Two equal rooms joined by two doors

The hard box 0 < x < 14, 0 < y < 12 has a thin hard wall at x = 7, open for 0 < y < 2 and 10 < y < 11. Bound the lowest levels of the continuum −∇².

Bounds, including those on the lowest level's shift, are rounded outwards (lower ones down, upper ones up). Gaps and the shift come from the printed numbers.

Without the wall, the first levels are 85π²/7056 = 0.1189 and 193π²/7056 = 0.2699594. With the doors shut, the first is 193π²/7056 = 0.2699594. At energy E, the mode sin qy with q = mπ/12 has κ = √(q² − E), and with unit value at the wall and zero at both ends, its slope drops there by D = 2κ coth 7κ.

Weinstein's method lowers the levels by relaxing ψ = 0 on the wall to the single condition ∫gψ dy = 0. Take g = 12 on (2, 2.25), 12 on (2.25, 9.75), 8 on (9.75, 10), 9 on (11, 11.25) and 2 on (11.25, 12), so that G = ∫g sin qy dy = [12 cos(2q) − 4 cos(39q/4) − 8 cos(10q) + 9 cos(11q) − 7 cos(45q/4) − 2 cos(12q)]/q. At E = 0.267:

m | κ | D | G | G²/D ≤
1 | 0.44549i | −38.46 | 79.521 | −164.4
2 | 0.08459 | 0.3184 | −0.389 | 0.5
3 | 0.5915 | 1.184 | 0.861 | 0.7
4 | 0.9108 | 1.822 | −1.548 | 1.4
5 | 1.2027 | 2.405 | −13.510 | 75.9
6 | 1.4834 | 2.967 | −3.172 | 3.4
7 | 1.758 | 3.516 | −7.556 | 16.3
8 | 2.0297 | 4.059 | −4.058 | 4.1
9 | 2.299 | 4.598 | 3.913 | 3.4
10 | 2.5665 | 5.133 | −3.366 | 2.3

The later terms add at most 34.2, for a total of at most −22.2. A negative total means that the constraint removes the one level below E, so λ₁ ≥ 0.267. From above, let ψ solve −∇²ψ = Eψ in each room. Across the doors it is piecewise linear, with 0 at the ends and 5 at 1, 6 at 1.5 and 5 at 10.5. Its transform is F = [3 sin(q) + 14 sin(3q/2) − 12 sin(2q) − 10 sin(10q) + 20 sin(21q/2) − 10 sin(11q)]/q². At E = 0.269:

m | κ | D | F | F²D ≤
1 | 0.4477288i | −119.5 | 2.911 | −1012
2 | 0.07180 | 0.3094 | 1.916 | 2
3 | 0.5898 | 1.180 | 7.234 | 62
4 | 0.9097 | 1.819 | 3.216 | 19
5 | 1.202 | 2.404 | 7.967 | 153
6 | 1.4827 | 2.965 | 3.549 | 38
7 | 1.7577 | 3.515 | 5.136 | 93
8 | 2.029 | 4.058 | 2.961 | 36
9 | 2.2984 | 4.597 | 0.728 | 3
10 | 2.566 | 5.132 | 1.8201 | 18

The later terms add at most 317, for a total of at most −271. This has the sign of ∫|∇ψ|² − Eψ², so λ₁ ≤ 0.269. With several functions of each kind the sums become matrices, whose negative eigenvalues count the levels. The first row below starts afresh, with a constant g on each piece of wall and a single hat function in each door, and later rows subdivide these, most finely near the wall's tips. Levels that the first row already fixes to within 0.05% are left out.

functions g, ψ | λ₁ | λ₃ | λ₅ | λ₁'s gap/shift | time
2, 2 | 0.2672 to 0.2689 | 0.331 to 0.472 | 0.679 to 0.810 | 103% | 0.1 s
9, 6 | 0.26766 to 0.26847 | 0.4653 to 0.4701 | 0.768 to 0.807 | 49% | 0.2 s
18, 13 | 0.26824 to 0.26835 | 0.4687 to 0.4697 | 0.8027 to 0.8054 | 6.7% | 0.2 s
37, 30 | 0.268301 to 0.268314 | 0.4694 to 0.4696 | 0.8047 to 0.8051 | 0.79% | 0.4 s

The shift of λ₁ from the shut room is 0.001645 to 0.001659, and the table divides by the first. This shift is also the splitting from the lowest odd state, since that ignores the doors.